The vertical singlet–triplet gap of diketene, by partitioning

Diketene, C₄H₄O₂, has the SMILES C=C1CC(=O)O1, whose order numbers its heavy atoms. The conformer taken has these (x, y, z) in Å and their images under x → −x: C1 (0, 0.61, −1.69), C2 (0, 0.30, −0.40), C3 (0, −0.91, 0.50), C4 (0, 0.16, 1.60), O5 (0, 0.23, 2.79), O6 (0, 1.21, 0.68), H on C1 (0, 1.64, −2.02), H on C1 (0, −0.17, −2.44), H on C3 (−0.89, −1.54, 0.48). Ĥ is the Coulomb Hamiltonian of 32 electrons (12 more are frozen) in 17 orbitals: 7a′² 8a′² 9a′² 10a′² 11a′² 12a′² 13a′² 1a″² 14a′² 15a′² 16a′² 2a″² 17a′² 3a″² 18a′² 4a″² of Hartree–Fock (RHF) in cc-pVDZ, and the lowest of the 12 virtual combinations closest to the STO-3G space. Its rounded integrals define a finite-basis problem, not the continuum one. Energies are in mEh, with totals counted from E(RHF) = −303.508 Eh. The Fock levels are 7a′ −1488 (48% on O6), 8a′ −1401 (53% on O5), 9a′ −1081 (29% on C3), 10a′ −1025 (27% on C1), 11a′ −819 (28% on O6), 12a′ −767, 13a′ −702 (30% on O5), 1a″ −689, 14a′ −689, 15a′ −606 (37% on C1), 16a′ −594 (26% on O5), 2a″ −580, 17a′ −529 (31% on O6), 3a″ −520 (53% on O5), 18a′ −457 (59% on O5), 4a″ −373 (50% on C1) and 5a″ 235 (60% on C4). Percentages are uncertified weights of orbitals on atoms and, below, of vectors in excitations i → a of the RHF determinant (only the largest are listed). The active orbitals are then relaxed to minimize the mean energy of the two states below (CASSCF), and keep their names.

Bound G = E(triplet) − E(singlet) between the lowest states of each spin in these orbitals (labels in Cs), from growing sets of perturbatively selected configurations. Bounds are rounded outwards. Widths are taken from the printed bounds; other table entries, intermediate steps and diagnostics use unrounded values.

As an exception, the bounds on G come from the printed bounds on the two energies. The Ritz bound U is rounded up.

Each set starts from the heaviest configuration in its spin's lowest state, as found by an untimed diagonalization. The kept configurations give a Ritz bound U, with residual r. Replacing Ĥ's block among the others by anything smaller gives a lower bound, as a small Schur complement. Two choices are a flat floor q, and a scaled diagonal U + κ(D − U), with D each configuration's mean energy. The best q and κ are found from that whole block, and proved by Cholesky factorizations. For small r, the scaled bound is usually about U − e₂/κ, where e₂ = Σr²/(D − U) is the second-order correction.

The singlet (93 ¹A′ states) starts from RHF's occupations. Its largest second-order terms are 12.9 (3a″² → 5a″²), 3.80 (3a″ → 5a″) and 2.53 (1a″ 3a″ → 5a″²). With a residual norm of 168.21 and q = 359, the flat bound is 186.00 − √(173.00² + 168.21²) > −55.4.
kept | ms | U | ‖r‖ | q | flat bound | e₂ | κ | scaled bound | state that limits κ
1 | 7 | 13.0 | 168 | 359 | −55.4 | 29.6 | 0.58 | −33.7 | 18% 18a′² → 5a″²
3 | 5 | −4.1 | 133 | 367 | −48.9 | 16.4 | 0.58 | −32.2 | 18% 18a′² → 5a″²
6 | 4 | −13.4 | 97.2 | 384 | −38.0 | 7.89 | 0.59 | −26.8 | 17% 18a′² → 5a″²
14 | 4 | −19.5 | 57.7 | 669 | −24.6 | 1.99 | 0.60 | −23.0 | 12% 14a′ 17a′ → 5a″²
25 | 4 | −20.7 | 39.0 | 672 | −23.1 | 0.811 | 0.61 | −22.2 | 18% 13a′ 17a′ → 5a″²
42 | 5 | −21.31 | 22.7 | 676 | −22.09 | 0.251 | 0.62 | −21.73 | 18% 17a′ 18a′ → 5a″²
With 25 kept, the scaled bound is 0.62 under the uncertified −21.576, and the flat one 1.5. Plain U − e₂ is no bound: with 1 kept it gives −16.6, above that −21.576.

The triplet (60 ³A″ states) starts from 18a′ → 5a″. Its largest second-order terms are 9.68 (15a′ → 5a″), 6.73 (16a′ → 5a″) and 5.76 (13a′ → 5a″). With a residual norm of 144.61 and q = 333, the flat bound is 280.57 − √(52.43² + 144.61²) ≈ 126.7.
kept | ms | U | ‖r‖ | q | flat bound | e₂ | κ | scaled bound | state that limits κ
1 | 4 | 228.2 | 145 | 333 | 126.7 | 40.9 | 0.33 | 148.2 | 40% 16a′ → 5a″
3 | 3 | 211.4 | 132 | 414 | 145.7 | 30.2 | 0.49 | 158.4 | 29% 14a′ → 5a″
5 | 2 | 196.8 | 108 | 460 | 156.8 | 16.0 | 0.54 | 168.3 | 34% 16a′ 4a″ → 5a″²
10 | 3 | 184.7 | 62.9 | 501 | 171.2 | 4.56 | 0.55 | 175.8 | 39% 14a′ 4a″ → 5a″²
17 | 3 | 181.8 | 49.3 | 620 | 175.2 | 2.35 | 0.56 | 177.0 | 36% 16a′ 4a″ → 5a″²
27 | 3 | 179.50 | 24.5 | 681 | 178.11 | 0.527 | 0.72 | 178.68 | 18% 12a′ 3a″ → 5a″²
With 17 kept, the scaled bound is 1.9 under the uncertified 178.861, and the flat one 3.7. Plain U − e₂ is no bound: with 1 kept it gives 187.3, above that 178.861. Ignoring the signs outside the kept 17, as Gershgorin's discs do, would cut κ from 0.56 to 0.27.

Factorizations show that no other symmetry of either spin in this space falls below its bound. Row by row, with the better lower bound, G lies in [135.2, 261.9], [162.5, 243.6], [181.7, 223.6], [195.3, 207.7], [197.7, 204.0] and [199.99, 201.23]. The last is [5.442, 5.476] eV, with a width of 0.62% of the uncertified |G| = 200.4 mEh. In this space the singlet is lower, as row 1 is the first to show.

Varying C4–O5 (moving its two sides rigidly), with new orbitals and about 45% kept:
C4–O5 | singlet | energy | triplet | energy | G
1.00 Å | ¹A′, 96% RHF's occupations | [53.68, 53.85] | ³A′, 96% 4a″ → 5a″ | [220.371, 220.382] | [166.521, 166.702]
1.19 Å | ¹A′, 95% RHF's occupations | [−21.73, −21.31] | ³A″, 86% 18a′ → 5a″ | [178.68, 179.50] | [199.99, 201.23]
1.40 Å | ¹A′, 86% RHF's occupations | [38.33, 38.63] | ³A″, 90% 18a′ → 5a″ | [157.13, 157.34] | [118.50, 119.01]
1.60 Å | ¹A′, 64% RHF's occupations | [124.37, 124.54] | ³A″, 94% 18a′ → 5a″ | [188.756, 188.828] | [64.216, 64.458]
1.90 Å | ¹A′, 99% RHF's occupations | [233.51, 234.40] | ³A″, 90% 17a′ → 5a″ | [338.42, 338.71] | [104.02, 105.20]

So G is higher at 1.19 Å than at any other value shown, and G is lower at 1.60 Å than at any other value shown.